An electron and a repulsive charge in a spherical cavity with a Robin wall: local-energy bounds

In effective atomic units, H = −½∇² + 1/r acts in the 3D continuum region r < 1.5, with ∂ψ/∂r = −2ψ at r = 1.5. Bound E, the lowest level with ℓ = 0, from both sides. Levels are counted within that sector.

Bounds, including intermediate ones, are rounded outwards (lower ones down, upper ones up). Gaps and shortfalls come from the printed numbers.

Since 1/r ≥ 2/3, and the lowest level without it is at least 1.164, E ≥ 1.830.

Put r = 1.5x and write the radial function as f(x). On 0 < x < 1,
  Hf = [−2x f″ − 4f′ + 6f]/(9x).
The boundary condition is f′(1) = −3f(1). If f > 0 inside, E lies between the extremes of the local energy e = Hf/f (Barta). For e to stay finite, f needs f′(0) = (3/2)f(0) (the cusp).

For f = a₀ + a₁x + a₂x² that means 3a₀ − 2a₁ = 0 and 3a₀ + 4a₁ + 5a₂ = 0, so f = 10 + 15x − 18x². Then e = (34 − 12x)/(10 + 15x − 18x²), which is least near x = 0.57 and greatest at x = 0, so 2.13 ≤ E ≤ 3.4.

Degree 4 allows:
  f = 6 + 9x − 6x² − 11x³ + 6x⁴,
  f′ = 9 − 12x − 33x² + 24x³,
  f″ = −12 − 66x + 72x²,
  9x·Hf = 126x + 228x² − 306x³ + 36x⁴,
  e = (42 + 76x − 102x² + 12x³)/(18 + 27x − 18x² − 33x³ + 18x⁴).
Expand both polynomials in x^j(1 − x)^(4 − j):
j | numerator | denominator | ratio
0 | 42 | 18 | 2.333
1 | 244 | 99 | 2.465
2 | 378 | 171 | 2.211
3 | 204 | 84 | 2.429
4 | 28 | 12 | 2.333
The denominators are positive, so f has no other zero and e is a weighted mean of the ratios. Rows 2 and 1, rounded outwards, prove 2.210 ≤ E ≤ 2.465. Subdivision sharpens that to 2.331 ≤ E ≤ 2.375, with e least near x = 0.56.

Degree 6 does better:
  f = 12 + 18x − 12x² − 19x³ + 3x⁴ + 9x⁵ − 3x⁶,
  f′ = 18 − 24x − 57x² + 12x³ + 45x⁴ − 18x⁵,
  f″ = −24 − 114x + 36x² + 180x³ − 90x⁴,
  9x·Hf = 252x + 384x² − 234x³ − 522x⁴ + 306x⁵ − 18x⁶,
  e = (84 + 128x − 78x² − 174x³ + 102x⁴ − 6x⁵)/(36 + 54x − 36x² − 57x³ + 9x⁴ + 27x⁵ − 9x⁶).
Expand both polynomials in x^j(1 − x)^(6 − j):
j | numerator | denominator | ratio
0 | 84 | 36 | 2.3333
1 | 632 | 270 | 2.3407
2 | 1822 | 774 | 2.3540
3 | 2474 | 1059 | 2.3362
4 | 1652 | 702 | 2.3533
5 | 508 | 216 | 2.3519
6 | 56 | 24 | 2.3333
Rows 0 and 2, rounded outwards, prove 2.3333 ≤ E ≤ 2.3541. Subdivision sharpens that to 2.3333 ≤ E ≤ 2.3477, with e least at x = 0.

The next level in the sector is Δ ≈ 5.19 higher. Polynomials fitted to flatten e about a numerical solution's energy, checked exactly, give:
degree | lower | upper | gap/Δ | seconds
4 | 2.322 | 2.369 | 0.0091 | 0.008
6 | 2.3450 | 2.3461 | 2.1e-4 | 0.009
8 | 2.345495 | 2.345510 | 2.9e-6 | 0.01
10 | 2.34550215 | 2.34550228 | 2.5e-8 | 0.02

At E ≈ 2.346 the eigenfunction's series begins 1 + 1.5x − 1.01x² − 1.57x³ + 0.297x⁴ + 0.583x⁵, and f/12 begins 1 + 1.5x − x² − 1.58x³ + 0.25x⁴ + 0.75x⁵. The printed f of degree 6 has ⟨r⟩ ≈ 1.017, against 1.017 for the eigenfunction (both uncertified). Its bounds are 0.0028 Δ apart, while its mean energy is only 6.8e-8 Δ above E (from unrounded values). The comparison bound falls short of the best upper bound by 0.099 Δ (potential's minimum).

Local-energy bounds on the same level as the outer wall moves:
outer wall's r | lower | upper
1.05 | 3.5593 | 3.5594
1.35 | 2.6562 | 2.6563
1.5 | 2.3455 | 2.3456
1.95 | 1.7133 | 1.7134